Closing an energy window from both sides: 5 electrons in 5 orbitals of HOO···Cl···BeH with Cl 1.78 Å from O2 and 3.18 Å from Be

The reacting complex HOO···Cl···BeH, with Cl 1.78 Å from O2 and 3.18 Å from Be, in a straight line. Bond lengths in Å: O2–O3 1.42. We keep 5 electrons in 5 localized ROHF/6-31G orbitals of the doublet, and freeze the other 34. Filled in the mean field: 1 = σ(O2–O3), 2 = σ(Cl–O2). Half filled: 3 = sp(Be). Empty: 4 = σ*(Cl–O2), 5 = σ*(O2–O3).

H = Σ h_pq E_pq + ½ Σ (pq|rs)(E_pq E_rs − δ_qr E_ps), where E_pq = a_p†a_q + b_p†b_q, and a and b annihilate up and down electrons. Our bounds are for this finite model, defined by these rounded integrals, with h_pq = h_qp, (pq|rs) = (qp|rs) = (rs|pq) and all others zero. Repulsion integrals under 8 were replaced by their mean field. All energies are in millihartree.
h11 = −2671, h22 = −2502, h33 = −931, h44 = −1745, h55 = −1898, h12 = −185, h13 = −2, h14 = 6, h15 = −265, h23 = −129, h24 = 324, h25 = −33, h34 = 273, h35 = −23, h45 = 31
(11|11) = 724, (11|22) = 464, (11|33) = 137, (11|44) = 397, (11|55) = 693, (22|22) = 629, (22|33) = 178, (22|44) = 533, (22|55) = 459, (33|33) = 396, (33|44) = 209, (33|55) = 136, (44|44) = 499, (44|55) = 398, (55|55) = 706
(12|12) = 23, (14|14) = 15, (15|15) = 226, (23|23) = 14, (24|24) = 168, (25|25) = 18, (34|34) = 32, (45|45) = 16
(11|12) = 35, (11|14) = 9, (11|15) = 12, (11|23) = 51, (11|24) = −140, (11|25) = 22, (11|34) = −70, (11|35) = 10, (22|12) = 26, (22|14) = −16, (22|15) = 130, (22|23) = 46, (22|24) = −88, (22|34) = −87, (33|15) = 12, (33|23) = −19, (33|24) = 24, (33|34) = 51, (44|12) = 12, (44|14) = −12, (44|15) = 108, (44|23) = 28, (44|24) = −40, (44|34) = −69, (44|45) = 8, (55|12) = 25, (55|14) = 13, (55|23) = 51, (55|24) = −145, (55|25) = 15, (55|34) = −71, (55|35) = 9
(12|14) = −14, (12|15) = 11, (12|24) = −17, (12|25) = 19, (12|45) = −15, (14|24) = −9, (14|25) = −13, (14|45) = 14, (15|23) = 23, (15|24) = −75, (15|34) = −26, (15|45) = 13, (23|24) = −43, (23|34) = −13, (24|34) = 24, (24|45) = −8, (25|45) = −15

We want a narrow window on the energy E of the lowest doublet. Is the lower bound or the trial state more at fault? The variational 2-RDM (two-electron reduced density matrix) lower bound, or bootstrap, is a semidefinite program. Its unknowns are the one- and two-body moments (expectation values), and it minimizes ⟨H⟩ under conditions that the true state meets. The moments that it finds, the minimizer, need not be those of any state. They can be taken real, and averaged over spin rotations. For an open shell, averaging over rotations makes the program smaller but the bound weaker. We start with the sum rules ⟨N⟩ = 5, ⟨E_pq N⟩ = 5⟨E_pq⟩ and ⟨S²⟩ = ¾, and with ⟨O†O⟩ ≥ 0 for every O that removes two electrons (the P condition), adds two (Q) or moves one (G). At each step we try further conditions, going on to larger ones, up to a limit, if none gains much. We shortlist them by their results, and from that list keep the cheapest that gains at least three quarters as much as the best. We then try some larger trial states, and take the smallest that would gain more than that condition did. As if full CI were out of reach, we allow at most 63 coefficients.

For orbital 1, say, α1 = a1†a1, β1 = b1†b1, α1′ = 1 − α1, n1 = E11, m1 = 2 − n1, q1 = n1 − 1, S1 is its spin, and z1, s1 and d1 project on zero, single and double occupation. A configuration lists the number of electrons in each orbital. The upper bound comes from a cheap configuration-interaction (CI) trial state, here CI in the configurations 22100, 02102 and 20120, at −7553.423. Its main configurations, with their weights rounded down, are 22100 96.2%, 02102 1.9%, 20120 1.7%. We start from the minimizer's likeliest configuration, and add others, now and later, in order of their gains in perturbation theory. Numbers are computed in floating point unless they are called proved. Proved bounds are rounded outwards. Unproved energies and gains can be off by 1 in their last digit, as we round them so that they add up. Working uses the printed numbers, an expectation value given without working uses the unrounded moments, and a 0 may be a small number rounded.

Step 1. P, Q and G give −7570.999, which leaves a gap of 17.576. We show a few of the moments, rounded, in units of 10⁻⁴. We mostly pick ones that differ a lot from the trial state's, or that a test below depends on.
moment | meaning | trial state | minimizer
z1 | σ(O2–O3) empty | 199 | 213
S1·S3 | spin correlation of σ(O2–O3) and sp(Be) | 0 | 95
S2·S3 | spin correlation of σ(Cl–O2) and sp(Be) | 0 | −86
S3·S4 | spin correlation of sp(Be) and σ*(Cl–O2) | 0 | −94
S3·S5 | spin correlation of sp(Be) and σ*(O2–O3) | 0 | 85
E42² | a pair from σ(Cl–O2) to σ*(Cl–O2) | −2625 | −2874
E51E42 | electrons from σ(O2–O3) to σ*(O2–O3) and from σ(Cl–O2) to σ*(Cl–O2) | 0 | 1238
Against the trial state, the minimizer changes the terms of H that move no electrons by +19.52. Among the others, it saves most on moving two electrons from σ(O2–O3) and σ(Cl–O2) to σ*(Cl–O2) and σ*(O2–O3) (−18.97).

Erdahl's T1 condition is ⟨O†O + OO†⟩ ≥ 0 for any sum O of products of three annihilators. The three-body terms cancel. T2 is like T1, but for products of a creator followed by two annihilators. The negative eigenvalues of the whole T1 matrix, over spin orbitals, add up to −1350 in those units, with most weight on products of the orbitals 234 (21%), 135 (20%), 125 (15%) and 124 (11%). Those of T2 add up to −4885, led by 4†24 (7%), 4†15 (6%), 2†23 (6%) and 4†34 (5%).

To find the numbered tests, we scan thousands of simple inequalities at the minimizer, and pick a few that it breaks, favouring short ones with a large estimated gain.

(1) X = β1′ + β3 + α5 − α1′ − β5 takes integer values, so X(X − 1) ≥ 0.
⟨½X(X − 1)⟩ = ⟨α1′ + β5 − α1′β1′ − α1′β3 + β1′β3 − α1′α5 + β1′α5 + α1′β5 − β1′β5 + β3α5 − β3β5 − α5β5⟩ = 239 + 240 − 213 − 143 + 80 − 234 + 215 + 215 − 234 + 80 − 137 − 217 = −109, which is impossible. The trial state gives 0.

(2) The spin of sp(Be) can couple to σ(O2–O3) only while that holds one electron, and S1·S3 is −¾ in a singlet and ¼ in a triplet. So S1·S3 ≤ ¼ s1.
⟨¼ s1 − S1·S3⟩ = ¼(53) − 95 ≈ −82, which is impossible. The trial state gives 0.

Braces limit O to some orbitals. Three sets in braces give the orbitals for each of O's three factors. Doublet or quartet limits O to that spin.
A condition's cost is its number of Lagrange multipliers: one for an equation or inequality, and r(r + 1)/2 for each spin block with r rows, which makes 1000 for P, Q and G. Its least eigenvalue is that of its matrix at the current minimizer, in the moments' units, with a row for each distinct product of operators. Its gain is the rise in the bound when we add it and solve again.
To search for good orbitals for a type of condition, we estimate the gains of many choices, solve with up to three of the most promising, and list the best. Other candidates may just take the orbitals of a numbered test. In all we solve with 13 conditions, and list 8.
condition | cost | least eigenvalue | gain
(1) alone | 1 | – | 0.236
(2) alone | 1 | – | 0.067
(2) for every choice of orbitals | 20 | – | 0.326
doublet T2 on {2,4}†{3}{2,3} | 21 | −64 | 0.542
T1 on {2,3}{2,3}{2,4} | 22 | −64 | 0.818
(1) for every choice of orbitals | 30 | – | 0.236
quartet T2 on {2,3,4} | 45 | −73 | 0.510
T2 on {2,4}†{2,3}{3,4} | 126 | −69 | 0.788
We keep T1 on {2,3}{2,3}{2,4}, and the gap falls to 16.758.

We can also lower the upper bound. The trial state has 3 coefficients, one for each spin-adapted configuration, and we try some with more.
trial state | coefficients | fall in energy
the same CI with 11111 and 20210 added | 9 | 8.444
CI with a fixed number of electrons in each group of orbitals (2 in {1,5}, 2 in {2,4}, 1 in {3}) | 17 | 8.461
CI with at most one singly occupied orbital | 30 | 4.518
multireference CISD (up to two electrons moved from 22100 or 02102) | 63 | 13.801
We move to the same CI with 11111 and 20210 added, at −7561.867, and the gap falls to 8.314.

Step 2.
moment | meaning | trial state | minimizer
d5 | σ*(O2–O3) doubly occupied | 184 | 214
n4 | electrons in σ*(Cl–O2) | 396 | 535
m2n5 | holes in σ(Cl–O2) times electrons in σ*(O2–O3) | 38 | 167
n4n5 | electrons in σ*(Cl–O2) times electrons in σ*(O2–O3) | 38 | 213
E42² | a pair from σ(Cl–O2) to σ*(Cl–O2) | −2563 | −2833

The negative eigenvalues of T1 add up to −1039, led by 124 (15%), 234 (12%), 135 (12%) and 125 (11%). Those of T2 add up to −4234, led by 5†24 (5%), 2†15 (4%), 4†45 (4%) and 4†15 (4%).

(3) The spin of σ(Cl–O2) can couple to σ*(O2–O3) only while that holds one electron. So S2·S5 ≤ ¼ s5.
⟨¼ s5 − S2·S5⟩ = ¼(43) − 21 = −10.25, which is impossible. The trial state gives 0.1.

(4) X = α1′ + α2′ − α5 takes integer values, so X(X − 1) ≥ 0.
⟨½X(X − 1)⟩ = ⟨α5 + α1′α2′ − α1′α5 − α2′α5⟩ = 236 + 28 − 233 − 35 = −4, which is impossible. The trial state gives 0.

We can ask that a few orbitals have a positive reduced density matrix, with only the electron numbers and spins that the other orbitals can complete. Its higher moments are new unknowns, shared with any other condition on those orbitals. A density matrix has a row for each allowed state. Higher moments are chosen to make the least eigenvalue as large as possible, even where kept conditions share them.
We solve with 14 conditions, and list 7.
condition | cost | least eigenvalue | gain
(3) for every choice of orbitals | 20 | – | 0.050
quartet T2 on {1,2,5} | 45 | −15 | 0.167
density matrix of {2,3,4} | 103 | −2.2 | 0.305
density matrix of {1,2,5} | 103 | −1.9 | 0.287
T2 on {2,4}†{2,3}{3,4} | 126 | −16 | 0.090
T1 on {1,2,4,5} | 220 | −30 | 1.103
T2 on {1,2,4,5}†{2}{2,4,5} | 246 | −25 | 0.415
We keep T1 on {1,2,4,5}, and the gap falls to 7.211.

trial state | coefficients | fall in energy
the same CI with 00122, 12011, 11120 and 21020 added | 15 | 3.424
CI with a fixed number of electrons in each group of orbitals (2 in {1,5}, 2 in {2,4}, 1 in {3}) | 17 | 0.017
CISD (up to two electrons moved from 22100) | 46 | 3.625
multireference CISD (up to two electrons moved from 22100 or 02102) | 63 | 5.357
We move to the same CI with 00122, 12011, 11120 and 21020 added, at −7565.291, and the gap falls to 3.787.

Step 3.
moment | meaning | trial state | minimizer
m1n5 | holes in σ(O2–O3) times electrons in σ*(O2–O3) | 815 | 863
S1·S3 | spin correlation of σ(O2–O3) and sp(Be) | 0 | 53
S3·S5 | spin correlation of sp(Be) and σ*(O2–O3) | 0 | −25
E42 | an electron from σ(Cl–O2) to σ*(Cl–O2) | 0 | 155
E41E52 | electrons from σ(O2–O3) to σ*(Cl–O2) and from σ(Cl–O2) to σ*(O2–O3) | −84 | 0
Against the trial state, the minimizer changes the terms of H that move no electrons by +6.23. Among the others, it saves most on moving an electron from σ(Cl–O2) to σ*(Cl–O2) (−2.44), then two electrons from σ(O2–O3) and σ(Cl–O2) to σ*(Cl–O2) and σ*(O2–O3) (−1.43), then a pair from σ(O2–O3) to σ*(O2–O3) (−1.29).

The negative eigenvalues of T1 add up to −493, led by 135 (27%), 234 (24%), 145 (9%) and 245 (7%). Those of T2 add up to −1804, led by 3†15 (8%), 1†13 (8%), 3†24 (5%) and 4†34 (5%).

(5) This tests the amplitude for moving two electrons from σ(Cl–O2) and sp(Be) to σ(O2–O3) and σ*(O2–O3) with the T1 operators u = a1b3a5 and v = a2a3b3, writing (u,v) for ⟨u†v + vu†⟩.
(u,u) = ⟨α1β3α5 + α1′β3′α5′⟩ = ⟨α1′ − α1′β3 − α1′α5 + β3α5⟩ = 233 − 135 − 225 + 120 = −7, which is already impossible
(v,v) = ⟨α2α3β3 + α2′α3′β3′⟩ = ⟨α2′ − α2′α3 − α2′β3 + α3β3⟩ = 260 − 138 − 130 + 24 = 16
(u,v) = ⟨−a1†a5†a3a2⟩ = −14
For O = 3u + v, (O,O) = 9(−7) + 16 + 6(−14) = −131, which is impossible. The trial state gives 40. Mixing in 131/171 ≈ 77% of the trial state would repair it, so alone it can close at most that much of the gap.

(6) X = β3 + α5 − α1′ takes integer values, so X(X − 1) ≥ 0.
⟨½X(X − 1)⟩ = ⟨α1′ − α1′β3 − α1′α5 + β3α5⟩ = 233 − 135 − 225 + 120 = −7, which is impossible. The trial state gives 4.1.

We solve with 25 conditions, and list 9. From a long list like this one we also drop some at random, but never the best of all.
condition | cost | least eigenvalue | gain
(5) alone | 1 | – | 0.115
(6) for every choice of orbitals | 30 | – | 0.072
density matrix of {1,3,5} | 103 | −4.9 | 0.140
doublet T2 on {3,4}†{1,2}{4,5} | 136 | −45 | 0.069
T1 on {1,2,3,5} | 220 | −56 | 0.265
T2 on {1,2,4,5}†{2}{2,4,5} | 246 | 0.52 | 0.000
doublet T2 on {1,2,3,4,5}†{1,2}{4,5} | 820 | −51 | 0.260
all of T1 | 875 | −75 | 1.072
T2 on {1,2,4,5}†{1,2}{2,3,5} | 1200 | −62 | 0.223
The last addition has cut the gain of T2 on {1,2,4,5}†{2}{2,4,5} from 0.415 to 0.000. We keep all of T1, and the gap falls to 2.715.

trial state | coefficients | fall in energy
the same CI with 21110 and 11201 added | 19 | 0.889
the same CI with 21110, 11201, 11102, 02120, 00212, 20102, 01022 and 11210 added | 27 | 1.650
CISD (up to two electrons moved from 22100) | 46 | 0.201
multireference CISD (up to two electrons moved from 22100 or 20120) | 63 | 1.683
We move to the same CI with 21110, 11201, 11102, 02120, 00212, 20102, 01022 and 11210 added, at −7566.941, and the gap falls to 1.065.

Step 4.
moment | meaning | trial state | minimizer
n4 | electrons in σ*(Cl–O2) | 492 | 514
q3 | excess electrons in sp(Be) | 6 | −6
s3 | sp(Be) singly occupied | 9969 | 9954
E51² | a pair from σ(O2–O3) to σ*(O2–O3) | −2761 | −2791
E51E42 | electrons from σ(O2–O3) to σ*(O2–O3) and from σ(Cl–O2) to σ*(Cl–O2) | 1121 | 1180

The whole T1 matrix has hardly any negative part. The negative eigenvalues of T2 add up to −148, led by 2†24 (14%), 5†15 (11%), 4†24 (7%) and 2†12 (6%).

We solve with 8 conditions, and list 5.
condition | cost | least eigenvalue | gain
T1 on {1,2,3,5} | 220 | 0.20 | 0.000
quartet T2 on {1,2,3,4} | 300 | −2.7 | 0.036
T2 on {1,2,3,5}†{1,5}{2,5} | 484 | −0.40 | 0.001
density matrix of {1,2,3,4} | 750 | −0.21 | 0.206
quartet T2 | 1275 | −3.7 | 0.098
We keep the density matrix of {1,2,3,4}, and the gap falls to 0.859.

trial state | coefficients | fall in energy
the same CI with 01112 and 21200 added | 30 | 0.115
the same CI with 01112, 21200, 01121 and 21101 added | 34 | 0.181
the same CI with 01112, 21200, 01121, 21101, 10112, 10121, 12110 and 22001 added | 41 | 0.270
multireference CISD (up to two electrons moved from 22100 or 20120) | 63 | 0.033
We move to the same CI with 01112, 21200, 01121, 21101, 10112, 10121, 12110 and 22001 added, at −7567.211, and the gap falls to 0.589.

Step 5.
moment | meaning | trial state | minimizer
n5 | electrons in σ*(O2–O3) | 445 | 455
q3 | excess electrons in sp(Be) | 7 | 0
s3 | sp(Be) singly occupied | 9968 | 9958
E51² | a pair from σ(O2–O3) to σ*(O2–O3) | −2767 | −2785
E51E42 | electrons from σ(O2–O3) to σ*(O2–O3) and from σ(Cl–O2) to σ*(Cl–O2) | 1121 | 1186
Against the trial state, the minimizer changes the terms of H that move no electrons by +1.20. Among the others, it saves most on moving two electrons from σ(O2–O3) and σ(Cl–O2) to σ*(Cl–O2) and σ*(O2–O3) (−0.93), then a pair from σ(O2–O3) to σ*(O2–O3) (−0.41).

The whole T1 matrix has hardly any negative part. The negative eigenvalues of T2 add up to −71, led by 5†15 (16%), 1†15 (10%), 2†24 (10%) and 2†15 (5%).

We solve with 3 conditions, and list 2.
condition | cost | least eigenvalue | gain
density matrix of {1,2,4,5} | 750 | −0.12 | 0.161
quartet T2 | 1275 | −1.5 | 0.038
We keep the density matrix of {1,2,4,5}, and the gap falls to 0.428.

trial state | coefficients | fall in energy
the same CI with 12200 and 10211 added | 44 | 0.018
the same CI with 12200, 10211, 21011 and 22010 added | 47 | 0.027
the same CI with 12200, 10211, 21011, 22010, 12020, 01202, 01211 and 02210 added | 52 | 0.037
The condition gained more, so the trial state stays.

We stop here, as the conditions' gains have become small next to their total so far.

T2′ extends T2 by letting each of its two squares add its own single annihilators, on any of the same orbitals, to O.
These five additions cost 2617. Leaving out each addition in turn would lose 0.000, 0.000, 0.206, 0.165 and 0.161. So T1 on {1,2,4,5}, for one, could now be dropped. For comparison, with the last trial state, P, Q and G would leave 0.795 with all of T1 at a cost of 875, or 0.199 with all of T2′ at a cost of 10455.

For the member of the multiplet with Sz = S, which S₊ annihilates, instead of the average over rotations, P, Q and G alone would cost 2795 and leave an energy gap of 2.022.

For the conditions that we kept, the Lagrange multipliers write H as a constant plus terms with nonnegative expectation values (a sum-of-squares certificate, too long to print). Rounding them and the trial state, checking in exact arithmetic and rounding the result outwards proves −7567.640 ≤ E ≤ −7567.210.
Evaluating the certificate in the trial state shows where the remaining gap is, rounded so as to add up: 0.016 in P, 0.010 in Q, 0.280 in G, 0.053 in all of T1, 0.041 in the density matrix of {1,2,3,4} and 0.028 in the density matrix of {1,2,4,5}. The other conditions have under 0.001 each. Full CI, which is affordable here, gives −7567.256, so 0.045 of the gap is the trial state's own error.